LiH₄⁶⁺ as a bow tie: a lower bound from the local energy, built term by term

An electron moves around these fixed nuclei, with positions (x, y, z) in bohr:
  1: charge 3 at (0, 0, 0)
  2: charge 1 at (0.348, 0.16, 0)
  3: charge 1 at (0.348, −0.16, 0)
  4: charge 1 at (−0.348, 0.16, 0)
  5: charge 1 at (−0.348, −0.16, 0)
E is the ground-state energy. In atomic units, without the constant repulsion between the nuclei, H = −∇²/2 + V, where V is the sum over the nuclei of −(charge)/(distance from the nucleus). Write Δ for ∇².
A variational calculation with many Gaussians gives E ≈ −13.497 (computed). The task is to prove a lower bound without a basis set.

Terms that are alike share a coefficient, and are written as sums:
  Σ is over all the nuclei
  Σ_A is over nucleus 1
  Σ_B is over nuclei 2, 3, 4 and 5
  Σ_K is over the pairs (2, 3) and (4, 5), 0.32 apart
  Σ_L is over the pairs (1, 2), (1, 3), (1, 4) and (1, 5), 0.38 apart
  Σ_T is over the triples (1, 2, 3) and (1, 4, 5)
Inside a sum, a, b and d are the electron's distances from the first, second and third nucleus. So |∇a| = 1 and Δa = 2/a, and c = ∇a·∇b is the cosine of the angle between the directions to the two nuclei. Also r² = x² + y² + z².

The local energy of φ = exp(−S) is
  W = Hφ/φ = V + ΔS/2 − |∇S|²/2.
For any state ψ, integration by parts gives ⟨ψ|H − W|ψ⟩ = ∫|∇ψ − ψ∇φ/φ|²/2 ≥ 0, so E ≥ inf W (Barta's inequality). Here S must be finite inside the region. It may have cusps, but no kink across a surface, which would add a delta function to W. W is concave in the coefficients of S, so optimizing them is a convex problem with one constraint for each configuration, and only a few constraints are active. Adding a multiple of f to S changes W at the rate Δf/2 − ∇S·∇f. It can raise the best bound by at most its coefficient times the sum of these rates, weighted by the active constraints' Lagrange multipliers. Limits are for ε → 0⁺. Where W diverges, the constraint is that its leading coefficient is not negative, and the rates are those of that coefficient. The rates use the printed coefficients. Multipliers and optimized values are only computed. The multipliers add up to 1, apart from those where W diverges, and negligible ones are left out. “Proved” means that W ≥ the bound was verified for all configurations by interval arithmetic on boxes, with 1/r as a coordinate far away, and with each pole bounded through its coefficient. Proved bounds are rounded down, and the gaps and their percentages come from the bounds and E as printed.

Start with S = α Σ_A(a) + β Σ_B(a), a product of orbitals on all the nuclei. W's poles at the nuclei must not be negative, so α ≥ 3 and β ≥ 1. But far away all the ∇a are parallel, so |∇S|² tends to at least 49, and the best bound is only −49/2. S needs each cusp only near its own nucleus.

Each new term comes from a scan of simple ones, with additive constants sized from the variational calculation. Every candidate in turn is added, with all the coefficients roughly optimized, and one is picked by how close its bound comes to the computed E, with a penalty for a long formula. The other candidates shown are sampled afterwards, favouring those that gain, but leaving out any that beat it or nearly tie. Pairs of the candidates shown are tried too, though some may be skipped. A pair is kept only if it looks clearly better than those tried that include the term picked and have no tiny coefficient. The search also tries dropping a term that it added earlier, or changing any additive constant in it. These tries are reported only when they are adopted.

Round 1. About 180 candidates are tried for a term γf, including these:
  f = ln(10 Σ_A(exp(−2.5a)) + Σ_B(exp(−2.5a))).
  f = Σ_L(1/(a + b)), Δf = Σ_L(−2/(a(a + b)²) − 2/(b(a + b)²) + 4(1 + c)/(a + b)³).
  f = Σ_L(ln(a² + b²)), Δf = Σ_L(12/(a² + b²) − 4a²/(a² + b²)² − 4b²/(a² + b²)² − 8abc/(a² + b²)²).
  f = ln(Σ(exp(−2.5a))), for which, with m for the sum, ∇m = Σ((−2.5 exp(−2.5a))∇a), Δm = Σ((6.25 − 5/a) exp(−2.5a)) and Δf = Δm/m − |∇m|²/m².
With all the coefficients optimized again:
  f | best γ | bound
  ln(10 Σ_A(exp(−2.5a)) + Σ_B(exp(−2.5a))) | −1.9 | −13.73
  Σ_L(1/(a + b)) | −0.078 | −17.23
  Σ_L(ln(a² + b²)) | no gain (meaning under about 1% of what is left to gain)
  ln(Σ(exp(−2.5a))) | −0.80 | −14.09
Keep ln(10 Σ_A(exp(−2.5a)) + Σ_B(exp(−2.5a))), so that S = α Σ_A(a) + β Σ_B(a) + γ ln(10 Σ_A(exp(−2.5a)) + Σ_B(exp(−2.5a))).
With γ = −1.86, β = 0.27 and α = −1.03, E ≥ −13.74 is proved, which leaves a gap of 0.24 to the computed E.
At the optimum, the active constraints are:
  (1) (0.28, 0, 0.23), 0.29 from nuclei 2 and 3: multiplier 0.93
  (2) (0, 0, 0.23), 0.23 from nucleus 1: multiplier 0.07
  (3) (ε, 0, 0), on nucleus 1: εW → α − 2.17γ − 3 (to three digits), multiplier 0.84

Round 2. About 140 candidates are tried for a term δf, including these:
  f = Σ_L(ln(0.3 + (a − b)²)), Δf = Σ_L(4(a − b)/(a(0.3 + (a − b)²)) − 4(a − b)/(b(0.3 + (a − b)²)) + 4(1 − c)/(0.3 + (a − b)²) + 8(a − b)²(c − 1)/(0.3 + (a − b)²)²).
  f = x²/(0.3 + r²)², Δf = 2/(0.3 + r²)² − 28x²/(0.3 + r²)³ + 24r²x²/(0.3 + r²)⁴.
  f = ln(Σ(1/(2 + a)²)), for which, with m for the sum, ∇m = Σ((−2/(2 + a)³)∇a), Δm = Σ(6/(2 + a)⁴ − 4/(a(2 + a)³)) and Δf = Δm/m − |∇m|²/m².
  f = ln(Σ(1/(0.5 + a))), for which, with m for the sum, ∇m = Σ((−1/(0.5 + a)²)∇a), Δm = Σ(2/(0.5 + a)³ − 2/(a(0.5 + a)²)) and Δf = Δm/m − |∇m|²/m².
  f = Σ_B(ln(0.3 + a)), Δf = Σ_B(2/(a(0.3 + a)) − 1/(0.3 + a)²).
  f = Σ_T(abd/(a + b + d)²).
  f = Σ_T(1/(a + b + d)).
With all the coefficients optimized again:
  f | rates at (1), (2), (3) | weighted sum | best δ | bound
  Σ_L(ln(0.3 + (a − b)²)) | 4.0, 6.7, −6.9 | −1.6 | −0.0093 | −13.722
  x²/(0.3 + r²)² | −6.6, 8.0, 0 | −5.6 | −0.0048 | −13.719
  ln(Σ(1/(2 + a)²)) | 0.26, 0.066, −0.26 | 0.028 | 0.61 | −13.717
  ln(Σ(1/(0.5 + a))) | 0.65, 0.58, −0.61 | 0.13 | 0.44 | −13.689
  Σ_B(ln(0.3 + a)) | −1.7, −1.9, 0 | −1.7 | −0.085 | −13.593
  Σ_T(abd/(a + b + d)²) | −0.29, −0.19, 0.50 | 0.14 | 0.11 | −13.727
  Σ_T(1/(a + b + d)) | 6.4, 7.3, −3.4 | 3.6 | 0.016 | −13.685
Keep Σ_B(ln(0.3 + a)), so that S = α Σ_A(a) + β Σ_B(a) + γ ln(10 Σ_A(exp(−2.5a)) + Σ_B(exp(−2.5a))) + δ Σ_B(ln(0.3 + a)).
With δ = −0.085, γ = −2.06, β = 0.381 and α = −1.464, E ≥ −13.594 is proved, which leaves a gap of 0.097.
At the optimum, the active constraints are:
  (1) (0.264, 0, 0.202), 0.27 from nuclei 2 and 3: multiplier 0.92
  (2) (1.76, 0, 0), 1.4 from nuclei 2 and 3: multiplier 0.08
  (3) (ε, 0, 0), on nucleus 1: εW → α − 2.17γ − 3 (to three digits), multiplier 0.89

Round 3. About 120 candidates are tried for a term ηf, including these:
  f = Σ_L((a − b)²), Δf = Σ_L(12 − 4a/b − 4b/a − 4c).
  f = Σ_L(ab/(0.1 + a + b)), Δf = Σ_L(2a/(b(0.1 + a + b)) + 2b/(a(0.1 + a + b)) + 2c/(0.1 + a + b) − 2a(2 + c)/(0.1 + a + b)² − 2b(2 + c)/(0.1 + a + b)² + 4ab(1 + c)/(0.1 + a + b)³).
  f = Σ_L(ln(a² + b²)).
  f = z²/√(0.03 + r²), Δf = −7z²/((0.03 + r²)√(0.03 + r²)) + 3r²z²/((0.03 + r²)²√(0.03 + r²)) + 2/√(0.03 + r²).
  f = Σ_L(a/(a + b)), Δf = Σ_L(2/(a(a + b)) − 2(2 + c)/(a + b)² − 2a/(b(a + b)²) + 4a(1 + c)/(a + b)³).
  f = Σ_L(ab/(a + b)), Δf = Σ_L(2a/(b(a + b)) + 2b/(a(a + b)) + 2c/(a + b) − 2a(2 + c)/(a + b)² − 2b(2 + c)/(a + b)² + 4ab(1 + c)/(a + b)³).
With all the coefficients optimized again:
  f | rates at (1), (2), (3) | weighted sum | best η | bound
  Σ_L((a − b)²) | 1.5, −0.30, −3.1 | −1.4 | −0.026 | −13.563
  Σ_L(ab/(0.1 + a + b)) | −1.0, −8.9, 3.2 | 1.2 | 0.041 | −13.558
  Σ_L(ln(a² + b²)) | −8.6, −21, 0 | −9.6 | −0.0025 | −13.573
  z²/√(0.03 + r²) | −1.2, 0.57, 0 | −1.1 | −0.020 | −13.577
  Σ_L(a/(a + b)) | −5.46, 0.0666, 10.4 | 4.2 | 0.0075 | −13.563
  Σ_L(ab/(a + b)) | −1.3, −8.9, 4.0 | 1.7 | 0.030 | −13.559
Some of their pairs, including the one that looked best, as ηf + ζg:
  f | g | best η, ζ | bound
  Σ_L((a − b)²) | z²/√(0.03 + r²) | −0.034, −0.0082 | −13.544
  Σ_L((a − b)²) | Σ_L(a/(a + b)) | −0.017, 0.0031 | −13.562
  Σ_L(ab/(0.1 + a + b)) | Σ_L(ln(a² + b²)) | 0.028, −0.0015 | −13.556
  Σ_L(ln(a² + b²)) | z²/√(0.03 + r²) | −0.0020, −0.015 | −13.567
Keep Σ_L((a − b)²) and z²/√(0.03 + r²), so that S = α Σ_A(a) + β Σ_B(a) + γ ln(10 Σ_A(exp(−2.5a)) + Σ_B(exp(−2.5a))) + δ Σ_B(ln(0.3 + a)) + η Σ_L((a − b)²) + ζz²/√(0.03 + r²).
With ζ = −0.008, η = −0.033, δ = −0.08, γ = −1.854, β = 0.4162 and α = −1.118, E ≥ −13.546 is proved, which leaves a gap of 0.049.
At the optimum, the active constraints are:
  (1) (0.267, 0, 0.226), 0.29 from nuclei 2 and 3: multiplier 0.61
  (2) (0, 0.127, 0.04), 0.13 from nucleus 1: multiplier 0.23
  (3) (0.78, 0.44, 0), 0.51 from nucleus 2: multiplier 0.16
  (4) (0.348 + ε, 0.16, 0), on nucleus 2: εW → β − 0.446γ + 3.33δ − 0.766η − 1 (to three digits), multiplier 0.45
  (5) (ε, 0, 0), on nucleus 1: εW → α − 2.17γ − 3.06η − 3 (to three digits), multiplier 0.11

Round 4. About 120 candidates are tried for a term κf, including these:
  f = ln(Σ(a)), for which, with m for the sum, ∇m = Σ((1)∇a), Δm = Σ(2/a) and Δf = Δm/m − |∇m|²/m².
  f = Σ_K(ln(a² + b²)), Δf = Σ_K(12/(a² + b²) − 4a²/(a² + b²)² − 4b²/(a² + b²)² − 8abc/(a² + b²)²).
  f = Σ_L(1/(a + b)).
  f = Σ_A(1/(0.3 + a²)), Δf = Σ_A(8a²/(0.3 + a²)³ − 6/(0.3 + a²)²).
  f = ln(0.03 Σ_A(exp(−6a)) + Σ_B(exp(−6a))).
With all the coefficients optimized again:
  f | rates at (1), (2), (3), (4), (5) | weighted sum | best κ | bound
  ln(Σ(a)) | −1.40, 5.24, −4.35, 0.462, 0.653 | −0.065 | no gain
  Σ_K(ln(a² + b²)) | 1.1, 5.2, −18, 0, 0 | −1.0 | no gain
  Σ_L(1/(a + b)) | 27, −21, 12, −6.8, −27 | 7.5 | 0.0019 | −13.533
  Σ_A(1/(0.3 + a²)) | 4.1, −19, 7.0, 0, 0 | −0.75 | −0.011 | −13.540
  ln(0.03 Σ_A(exp(−6a)) + Σ_B(exp(−6a))) | −1.2, 4.7, 18, −5.1, −0.42 | 0.89 | 0.0019 | −13.543
Keep Σ_L(1/(a + b)), so that S = α Σ_A(a) + β Σ_B(a) + γ ln(10 Σ_A(exp(−2.5a)) + Σ_B(exp(−2.5a))) + δ Σ_B(ln(0.3 + a)) + η Σ_L((a − b)²) + ζz²/√(0.03 + r²) + κ Σ_L(1/(a + b)).
With κ = 0.002, ζ = −0.007, η = −0.055, δ = −0.069, γ = −1.765, β = 0.416 and α = −0.938, E ≥ −13.534 is proved, which leaves a gap of 0.037.
At the optimum, the active constraints are:
  (1) (0.25, 0, 0.26), 0.32 from nuclei 2 and 3: multiplier 0.53
  (2) (0, 0.143, 0), 0.14 from nucleus 1: multiplier 0.2
  (3) (0.57, 0.44, 0), 0.36 from nucleus 2: multiplier 0.18
  (4) (0.2, 0.09, 0), 0.16 from nucleus 2: multiplier 0.09
  (5) (0.348 + ε, 0.16, 0), on nucleus 2: εW → β − 0.446γ + 3.33δ − 0.766η − 6.82κ − 1 (to three digits), multiplier 0.46
  (6) (ε, 0, 0), on nucleus 1: εW → α − 2.17γ − 3.06η − 27.3κ − 3 (to three digits), multiplier 0.24

Round 5. About 110 candidates are tried for a term νf, including these:
  f = Σ_K(1/(0.03 + ab)), Δf = Σ_K(−2a/(b(0.03 + ab)²) − 2b/(a(0.03 + ab)²) − 2c/(0.03 + ab)² + 2a²/(0.03 + ab)³ + 2b²/(0.03 + ab)³ + 4abc/(0.03 + ab)³).
  f = Σ_B(1/(0.1 + a²)), Δf = Σ_B(8a²/(0.1 + a²)³ − 6/(0.1 + a²)²).
  f = Σ_L(a/(0.1 + b)), Δf = Σ_L(2/(a(0.1 + b)) − 2a/(b(0.1 + b)²) − 2c/(0.1 + b)² + 2a/(0.1 + b)³).
  f = ln(Σ(1/(0.2 + a))), for which, with m for the sum, ∇m = Σ((−1/(0.2 + a)²)∇a), Δm = Σ(2/(0.2 + a)³ − 2/(a(0.2 + a)²)) and Δf = Δm/m − |∇m|²/m².
  f = z²/(0.3 + r²)², Δf = 2/(0.3 + r²)² − 28z²/(0.3 + r²)³ + 24r²z²/(0.3 + r²)⁴.
  f = 1/Σ(1/(0.2 + a)), for which, with m for the sum, ∇m = Σ((−1/(0.2 + a)²)∇a), Δm = Σ(2/(0.2 + a)³ − 2/(a(0.2 + a)²)) and Δf = 2|∇m|²/m³ − Δm/m².
  f = Σ_K(ln(a² + b²)).
With all the coefficients optimized again:
  f | rates at (1), (2), (3), (4), (5), (6) | weighted sum | best ν | bound
  Σ_K(1/(0.03 + ab)) | 83, 47, 82, −250, −360, 0 | −120 | −0.000067 | −13.530
  Σ_B(1/(0.1 + a²)) | 44, −1.9, 86, −190, 0, 0 | 21 | 0.00038 | −13.528
  Σ_L(a/(0.1 + b)) | −6.2, 26, −1.1, 14, −38, 8.3 | −13 | −0.00023 | −13.531
  ln(Σ(1/(0.2 + a))) | 2.0, −1.4, 4.2, −4.4, −2.3, −2.1 | −0.42 | −0.0082 | −13.531
  z²/(0.3 + r²)² | −7.8, 9.7, 1.5, 8.3, 0, 0 | −1.2 | −0.0017 | −13.531
  1/Σ(1/(0.2 + a)) | −0.166, 0.221, −0.602, 0.454, 0.215, 0.178 | 0.030 | 0.094 | −13.531
  Σ_K(ln(a² + b²)) | −4.6, 4.2, −19, 37, 0, 0 | −1.7 | −0.00079 | −13.532
Keep Σ_B(1/(0.1 + a²)), so that S = α Σ_A(a) + β Σ_B(a) + γ ln(10 Σ_A(exp(−2.5a)) + Σ_B(exp(−2.5a))) + δ Σ_B(ln(0.3 + a)) + η Σ_L((a − b)²) + ζz²/√(0.03 + r²) + κ Σ_L(1/(a + b)) + ν Σ_B(1/(0.1 + a²)).
With ν = 0.0004, κ = 0.0015, ζ = −0.006, η = −0.056, δ = −0.067, γ = −1.733, β = 0.4218 and α = −0.8854, E ≥ −13.529 is proved, which leaves a gap of 0.032.
At the optimum, the active constraints are:
  (1) (0.53, 0.41, 0), 0.31 from nucleus 2: multiplier 0.331
  (2) (0.235, 0, 0.192), 0.27 from nuclei 2 and 3: multiplier 0.3
  (3) (0, 0.061, 0.13), 0.14 from nucleus 1: multiplier 0.22
  (4) (0.22, 0.12, 0), 0.13 from nucleus 2: multiplier 0.14
  (5) (0.44, 0.36, 0), 0.22 from nucleus 2: multiplier 0.009
  (6) (ε, 0, 0), on nucleus 1: εW → α − 2.17γ − 3.06η − 27.3κ − 3 (to three digits), multiplier 0.15

Round 6. About 110 candidates are tried for a term τf, including these:
  f = x²/(0.3 + r²), Δf = 2/(0.3 + r²) − 14x²/(0.3 + r²)² + 8r²x²/(0.3 + r²)³.
  f = ln(0.03 Σ_A(exp(−3a)) + Σ_B(exp(−3a))).
  f = Σ_L((a − b)³), Δf = Σ_L(−6a²/b + 30a + 6b²/a − 30b − 12ac + 12bc).
  f = ln(Σ(1/(0.5 + a)⁴)), for which, with m for the sum, ∇m = Σ((−4/(0.5 + a)⁵)∇a), Δm = Σ(20/(0.5 + a)⁶ − 8/(a(0.5 + a)⁵)) and Δf = Δm/m − |∇m|²/m².
  f = ln(Σ(1/(0.5 + a²))), for which, with m for the sum, ∇m = Σ((−2a/(0.5 + a²)²)∇a), Δm = Σ(8a²/(0.5 + a²)³ − 6/(0.5 + a²)²) and Δf = Δm/m − |∇m|²/m².
With all the coefficients optimized again:
  f | rates at (1), (2), (3), (4), (5), (6) | weighted sum | best τ | bound
  x²/(0.3 + r²) | −2.6, −1.5, 3.1, −1.6, −2.6, 0 | −0.88 | −0.0074 | −13.524
  ln(0.03 Σ_A(exp(−3a)) + Σ_B(exp(−3a))) | 6.1, −2.0, −0.11, −12, 2.9, −0.069 | −0.27 | −0.024 | −13.523
  Σ_L((a − b)³) | −0.48, 0.65, −2.1, 1.9, −0.73, 1.8 | 0.10 | 0.020 | −13.527
  ln(Σ(1/(0.5 + a)⁴)) | 11, 2.8, −3.0, −16, 6.6, −5.7 | 0.79 | 0.0025 | −13.527
  ln(Σ(1/(0.5 + a²))) | 3.0, −1.1, −2.2, −2.6, 1.9, 0 | −0.17 | −0.045 | −13.522
Keep ln(Σ(1/(0.5 + a²))), so that S = α Σ_A(a) + β Σ_B(a) + γ ln(10 Σ_A(exp(−2.5a)) + Σ_B(exp(−2.5a))) + δ Σ_B(ln(0.3 + a)) + η Σ_L((a − b)²) + ζz²/√(0.03 + r²) + κ Σ_L(1/(a + b)) + ν Σ_B(1/(0.1 + a²)) + τ ln(Σ(1/(0.5 + a²))).
With τ = −0.045, ν = 0.0005, κ = 0.0015, ζ = −0.0063, η = −0.057, δ = −0.0593, γ = −1.732, β = 0.4005 and α = −0.8865, E ≥ −13.523 is proved, which leaves a gap of 0.026.

In all, S = −0.8865 Σ_A(a) + 0.4005 Σ_B(a) − 1.732 ln(10 Σ_A(exp(−2.5a)) + Σ_B(exp(−2.5a))) − 0.0593 Σ_B(ln(0.3 + a)) − 0.057 Σ_L((a − b)²) − 0.0063z²/√(0.03 + r²) + 0.0015 Σ_L(1/(a + b)) + 0.0005 Σ_B(1/(0.1 + a²)) − 0.045 ln(Σ(1/(0.5 + a²)))
gives E ≥ −13.523. The gap is 0.19% of the binding energy, −E.